A four-state model of the Al–N π bond order in AlN, bounded by hand

AlN has a bond of 1.67 Å, with z pointing from Al to N. Take the Coulomb Hamiltonian Ĥ of 8 electrons (12 more are frozen) in 8 orbitals: 5σ² 2π⁴ 6σ² of Hartree–Fock (RHF) in cc-pVTZ, and the 4 virtual combinations closest to the STO-3G space. A is the Al–N π bond order, ½(u†v + v†u) summed over spin, for their atomic p_x orbitals u and v. Atomic orbitals are the valence STO-3G functions, projected on the active orbitals and Löwdin-orthogonalized.

Keep only the RHF determinant Φ and the normalized parts 2π 6σ → 7σ 3π of ĤΦ, 2π → 3π of AΦ and 6σ² → 7σ² of ĤΦ. In that order, rounding defines a finite model. With rows separated by semicolons, the energy above Φ's, in 0.01 Eh, is
H = [0, 14, 0, 10; 14, 69, 13, 13; 0, 13, 46, 0; 10, 13, 0, 53],
and A = 0.6549 + 0.01B, with
B = [0, 0, 53, 0; 0, −33, 0, 0; 53, 0, −65, 0; 0, 0, 0, 0].
Enclose ⟨B⟩ in the lowest eigenvector ψ of H, whose eigenvalue is E₀. Bounds are rounded outwards.

The bounds on s² and 2sΔ, and the second proof's energy U, are rounded up before they are used. Widths and the percentage come from the printed numbers.

Without its first row and column, H has Gershgorin discs that start at 69 − 13 − 13 = 43, 46 − 13 = 33 and 53 − 13 = 40. By interlacing, its second eigenvalue is at least β = 33. The discs of B give −118 ≤ B ≤ 53. A trial vector with mean energy U and variance σ² is within an angle of ψ whose sine s obeys s² ≤ σ²/(σ² + (β − U)²). If B has mean b and variance Δ² in it, splitting ψ along and across it gives b − 2sΔ − s²(b + 118) ≤ ⟨B⟩ ≤ b + 2sΔ + s²(53 − b).

Φ itself has U = b = 0, σ² = 14² + 10² = 296 and Δ² = 53² = 2809. So s² ≤ 296/(296 + 33²) ≈ 0.214, 2sΔ ≤ 49.1, and ⟨B⟩ lies in [−75, 61].

First-order perturbation theory gives (1, −14/69, 0/46, −10/53), and 20 times that rounds to v = (20, −4, 0, −4). Then v·v = 432, Hv = (−96, −48, −52, −64) and Bv = (0, 132, 1060, 0), so U = −1472/432 ≈ −3.4074, σ² = 18320/432 − U² ≈ 30.797, b = −528/432 ≈ −1.222 and Δ² = 1141024/432 − b² ≈ 2640. So s² ≤ 30.797/(30.797 + 36.407²) ≈ 0.0228, 2sΔ ≤ 15.6, and ⟨B⟩ lies in [−20, 16].

Correcting each entry but the first by its residual over H_ii − U gives (20, −4 + 61.6/72.4, 52/49.4, −4 + 77.6/56.4), and 5 times that rounds to v = (100, −16, 5, −13). Then v·v = 10450, Hv = (−354, 192, 22, 103) and Bv = (265, 528, 4975, 0), so U = −39701/10450 ≈ −3.79914, σ² = 173273/10450 − U² ≈ 2.1477, b = 42927/10450 ≈ 4.108 and Δ² = 25099634/10450 − b² ≈ 2385. So s² ≤ 2.1477/(2.1477 + 36.799²) ≈ 0.00159, 2sΔ ≤ 3.90, and ⟨B⟩ lies in [0.0, 8.1].

A second proof needs no gap. If H + λB − L is positive, its mean in ψ gives λ⟨B⟩ ≥ L − E₀ ≥ L − U, with U = −3.799 from the last v. Each L is just under the lowest eigenvalue of H + λB, found numerically, at the best of 12 round λ of each sign. For λ = 0.02 and L = −3.774 that matrix is [3.774, 14, 1.06, 10; 14, 72.114, 13, 13; 1.06, 13, 48.474, 0; 10, 13, 0, 56.774]. Eliminating from the last row up, exactly but shown rounded, leaves [2.0126, 11.7102, 1.06; 11.7102, 69.1373, 13; 1.06, 13, 48.474], then [1.9895, 11.4259; 11.4259, 65.6509], and finally 1.9895 − 11.4259²/65.6509 ≈ 0.0009. All pivots are positive, so ⟨B⟩ ≥ (−3.774 + 3.799)/0.02 = 1.25.

For λ = −0.02 and L = −3.914 that matrix is [3.914, 14, −1.06, 10; 14, 73.574, 13, 13; −1.06, 13, 51.214, 0; 10, 13, 0, 56.914]. Eliminating from the last row up, exactly but shown rounded, leaves [2.157, 11.7159, −1.06; 11.7159, 70.6046, 13; −1.06, 13, 51.214], then [2.135, 11.9849; 11.9849, 67.3047], and finally 2.135 − 11.9849²/67.3047 ≈ 0.0009. All pivots are positive, so ⟨B⟩ ≤ (−3.914 + 3.799)/(−0.02) = 5.75.

The second proof's interval is 1.8 times narrower than the first proof's best. Together they put ⟨B⟩ in [1.25, 5.75], and this model's ⟨A⟩ in [0.6674, 0.7124]. Diagonalization (uncertified) gives E₀ = −3.824, a second eigenvalue of 37.8 against β = 33, and ⟨B⟩ = 3.530, of whose size the width is 127%. With all ¹A₁ states of these orbitals, ⟨A⟩ would be 0.736; the bounds cover neither the truncation nor the rounding.